Anisotropic three-photon Rabi model with a Stark term and a Kerr term: bounds on ⟨a†a⟩

A doublet (σz = ±1, σ₊ = σ₋† = |↑⟩⟨↓|) couples to an untruncated oscillator a. In units of a's quantum,
H = a†a + σz − 0.1σz a†a + 0.05a†²a² + 0.3(a³σ₊ + a†³σ₋) + 0.02(a†³σ₊ + a³σ₋).
Enclose ⟨a†a⟩ in the lowest of the states that H connects to |0,↑⟩ (no quanta).

Bounds are rounded outwards (lower ones down, upper ones up), and pivots are rounded down. Widths come from the printed numbers.

a³σ₋ annihilates |0,↑⟩, and a†³σ₋ and a†³σ₊ alternately generate |0,↑⟩, |3,↓⟩, |6,↑⟩, |9,↓⟩, |12,↑⟩, …. In this chain d(n) = ⟨n|H|n⟩ and β(n) = ⟨n−1|H|n⟩², counting sites from 0.
|6j,↑⟩: d(2j) = 6j + 1 − 0.1(6j) + 0.05(6j)(6j−1) = 1.8j² + 5.1j + 1, β(2j) = 0.0004(6j)(6j−1)(6j−2).
|6j+3,↓⟩: d(2j+1) = (6j+3) − 1 + 0.1(6j+3) + 0.05(6j+3)(6j+2) = 1.8j² + 8.1j + 2.6, β(2j+1) = 0.09(6j+3)(6j+2)(6j+1).
Thus d = 1, 2.6, 7.9, 12.5, 18.4, 26, 32.5, 43.1, … and β = 0, 0.54, 0.048, 45.36, 0.528, 245.7, 1.9584, 718.2, ….

The lowest state is a trial state for H + εa†a, whose lowest level therefore obeys E(ε) ≤ E(0) + ε⟨a†a⟩. So E(0) is needed from above, and E(±ε) from below. The state ψ = (200, −78, 5, −3) has Σψ² = 46118 and Σdψ² = 40000 + 15818.4 + 197.5 + 112.5 = 56128.4, and the links subtract 2(15600√0.54 + 390√0.048 + 15√45.36) ≥ 23300.1, so ⟨H⟩ ≤ (56128.4 − 23300.1)/46118 ≤ 0.7119. Its own value of a†a, (18252 + 150 + 81)/46118 ≈ 0.401, is no bound.

For ε = 0.05, d(2j) = 1.8j² + 5.4j + 1 and d(2j+1) = 1.8j² + 8.4j + 2.75. For any weight q > 0, a link can lower the energy by at most qψ(n)² + (β/q)ψ(n−1)², by a completed square. So H ≥ diag R, with R(n) = d(n) − q(n) − β(n+1)/q(n+1) and q(0) = 0. The weights q(2j) = 0.008(6j)(6j−1) and q(2j+1) = 0.05(6j+3)(6j+2) give
R(2j) = 1.8j² + 5.4j + 1 − 0.008(6j)(6j−1) − 1.8(6j+1) = 1.512j² − 5.352j − 0.8,
R(2j+1) = 1.8j² + 8.4j + 2.75 − 0.05(6j+3)(6j+2) − 0.05(6j+4) = 6.6j + 2.25.
Beyond site 8, R(n) ≥ R(10) = 10.24 ≥ x = 0.7307, so there the pivots of H − x, eliminated inwards by p(n) = d(n) − x − β(n+1)/p(n+1), are at least q(n). From q(9) = 35.1, rounding down:
p(8): 50.6693 − 1579.5/35.1 → 5.6693
p(7): 43.4193 − 4.8576/5.6693 → 42.5624
p(6): 32.6693 − 718.2/42.5624 → 15.7952
p(5): 26.0193 − 1.9584/15.7952 → 25.8953
p(4): 18.2693 − 245.7/25.8953 → 8.781
p(3): 12.2193 − 0.528/8.781 → 12.1591
p(2): 7.4693 − 45.36/12.1591 → 3.7387
p(1): 2.0193 − 0.048/3.7387 → 2.0064
p(0): 0.2693 − 0.54/2.0064 → 0.0001
All are positive, so E(0.05) ≥ 0.7307.

For ε = −0.05, d(2j) = 1.8j² + 4.8j + 1 and d(2j+1) = 1.8j² + 7.8j + 2.45. The same q gives R(2j) = 1.512j² − 5.952j − 0.8 and R(2j+1) = 6j + 1.95. Beyond site 8, R(n) ≥ R(10) = 7.24 ≥ x = 0.6901, and from q(9) = 35.1:
p(8): 48.3099 − 1579.5/35.1 → 3.3099
p(7): 41.3599 − 4.8576/3.3099 → 39.8923
p(6): 30.9099 − 718.2/39.8923 → 12.9064
p(5): 24.5599 − 1.9584/12.9064 → 24.4081
p(4): 17.1099 − 245.7/24.4081 → 7.0435
p(3): 11.3599 − 0.528/7.0435 → 11.2849
p(2): 6.9099 − 45.36/11.2849 → 2.8903
p(1): 1.7599 − 0.048/2.8903 → 1.7432
p(0): 0.3099 − 0.54/1.7432 → 0.0001
So E(−0.05) ≥ 0.6901.

Hence ⟨a†a⟩ ≥ (0.7307 − 0.7119)/0.05 = 0.376 and ⟨a†a⟩ ≤ (0.7119 − 0.6901)/0.05 = 0.436. With more digits in the energies, and ⟨a†a⟩ ≈ 0.405 as the scale:
last site kept | ε | lower | upper | width/⟨a†a⟩
4 | ±0.1 | −46 | 70 | 286
4 | ±0.01 | −563 | 587 | 2840
4 | ±0.001 | −5738 | 5762 | 28395
8 | ±0.1 | 0.35 | 0.47 | 0.30
8 | ±0.01 | 0.399 | 0.410 | 0.027
8 | ±0.001 | 0.4043 | 0.4054 | 0.0027
10 | ±0.1 | 0.35 | 0.47 | 0.30
10 | ±0.01 | 0.399 | 0.410 | 0.027
10 | ±0.001 | 0.4043 | 0.4054 | 0.0027

The curvature −E″(0) ≈ 1.0 adds about 1.0|ε| to the width at small ε, while errors in the energies are divided by |ε|. From the row with last site 10 and ε = ±0.001, 0.4043 ≤ ⟨a†a⟩ ≤ 0.4054.